The saturation field of a Heisenberg magnet on an infinite decorated chain of three sites per cell

Site i has spin sᵢ and spin vector Sᵢ (ħ = 1). H is the sum of h over all shifts of the site numbers by multiples of 3. When −BΣᵢ Sᵢᶻ is added, the fully polarized state is a ground state exactly when B ≥ B*. Enclose B* for
  (a) h = 3S₁·S₃ + S₁·S₄ + 2S₂·S₃, with all spins 1/2
  (b) h = S₁·S₃ + S₁·S₄ + 2S₂·S₃, with all spins 1/2
  (c) h = S₁·S₃ + S₁·S₄ + S₂·S₃, with spin 1 on sites 1 and 3; 3/2 on site 2
  (d) h = 2S₁·S₃ + S₁·S₄ + S₂·S₃, with all spins 3/2

Bounds are rounded outwards (lower ones down, upper ones up). Percentages come from the rounded numbers as printed.

(a) Put nᵢ = sᵢ − Sᵢᶻ ≥ 0 and let J be the couplings. Counted from the polarized state, the energy is Σ Jnᵢnⱼ + Σ (B − Σⱼ Jsⱼ)nᵢ plus the transverse exchange. With |A|² = A†A, that exchange is the cross part of W/2, where
  W = (15/29)|S₁⁺ + S₃⁺|² + (6/29)|3S₁⁺ + 4S₃⁺|² + |S₁⁺ + S₄⁺|² + (6/29)|3S₂⁺ + S₃⁺|² + (10/29)|4S₂⁺ + S₃⁺|² + translates.
The rest of W is Σ κᵢSᵢ⁻Sᵢ⁺, and Sᵢ⁻Sᵢ⁺ = nᵢ(2sᵢ + 1 − nᵢ) ≤ 2sᵢnᵢ. Both W and Σ Jnᵢnⱼ are nonnegative and can be dropped. So no number of flips lowers the energy once B ≥ Σⱼ Jsⱼ + κᵢsᵢ at every site:
site | Σⱼ Jsⱼ | κᵢ | field
1 | 5/2 | 15/29 + 54/29 + 1 + 1 = 127/29 | 136/29
2 | 1 | 54/29 + 160/29 = 214/29 | 136/29
3 | 5/2 | 15/29 + 96/29 + 6/29 + 10/29 = 127/29 | 136/29
So B* ≤ 136/29.

One magnon, made by Σ uᵢSᵢ⁻, lowers the energy if B < Σ Jsᵢsⱼ(uᵢ − uⱼ)²/Σ sᵢuᵢ². With u = (4, 1, −3), changing sign from cell to cell,
  B* ≥ [(3/4)·7² + (1/4)·8² + (1/2)·4²]/[(1/2)·4² + (1/2)·1² + (1/2)·3²] = 243/52 ≥ 4.6730.

Hence 4.6730 ≤ B* ≤ 4.6897, a gap of 0.36% of the lower bound.

(b) Now
  W = (1/26)|S₁⁺ + 2S₃⁺|² + (2/13)|2S₁⁺ + 3S₃⁺|² + |S₁⁺ + S₄⁺|² + (17/26)|2S₂⁺ + S₃⁺|² + (3/26)|3S₂⁺ + 2S₃⁺|² + translates.
It is enough that B reach these fields:
site | Σⱼ Jsⱼ | κᵢ | field
1 | 3/2 | 1/26 + 8/13 + 1 + 1 = 69/26 | 147/52
2 | 1 | 34/13 + 27/26 = 95/26 | 147/52
3 | 3/2 | 2/13 + 18/13 + 17/26 + 6/13 = 69/26 | 147/52
So B* ≤ 147/52.

With u = (3, 1, −2), changing sign from cell to cell,
  B* ≥ [(1/4)·5² + (1/4)·6² + (1/2)·3²]/[(1/2)·3² + (1/2)·1² + (1/2)·2²] = 79/28 ≥ 2.8214.

Hence 2.8214 ≤ B* ≤ 2.8270, a gap of 0.20% of the lower bound.

(c) Now
  W = (7/32)|S₁⁺ + 2S₃⁺|² + (3/16)|S₁⁺ + 3S₃⁺|² + |S₁⁺ + S₄⁺|² + (1/32)|2S₂⁺ + S₃⁺|² + (5/16)|3S₂⁺ + S₃⁺|² + translates.
It is enough that B reach these fields:
site | Σⱼ Jsⱼ | κᵢ | field
1 | 3 | 7/32 + 3/16 + 1 + 1 = 77/32 | 173/32
2 | 1 | 1/8 + 45/16 = 47/16 | 173/32
3 | 5/2 | 7/8 + 27/16 + 1/32 + 5/16 = 93/32 | 173/32
So B* ≤ 173/32.

With u = (7, 1, −3), changing sign from cell to cell,
  B* ≥ [10² + 14² + (3/2)·4²]/[7² + (3/2)·1² + 3²] = 640/119 ≥ 5.3781.

Hence 5.3781 ≤ B* ≤ 5.4063, a gap of 0.52% of the lower bound.

(d) Now
  W = (13/16)|S₁⁺ + 2S₃⁺|² + (1/16)|2S₁⁺ + 3S₃⁺|² + |S₁⁺ + S₄⁺|² + (1/4)|4S₂⁺ + S₃⁺|² + translates.
It is enough that B reach these fields:
site | Σⱼ Jsⱼ | κᵢ | field
1 | 6 | 13/16 + 1/4 + 1 + 1 = 49/16 | 339/32
2 | 3/2 | 4 | 15/2
3 | 9/2 | 13/4 + 9/16 + 1/4 = 65/16 | 339/32
So B* ≤ 339/32.

With u = (8, 1, −4), changing sign from cell to cell,
  B* ≥ [(9/2)·12² + (9/4)·16² + (9/4)·5²]/[(3/2)·8² + (3/2)·1² + (3/2)·4²] = 569/54 ≥ 10.5370.

Hence 10.5370 ≤ B* ≤ 10.5938, a gap of 0.54% of the lower bound.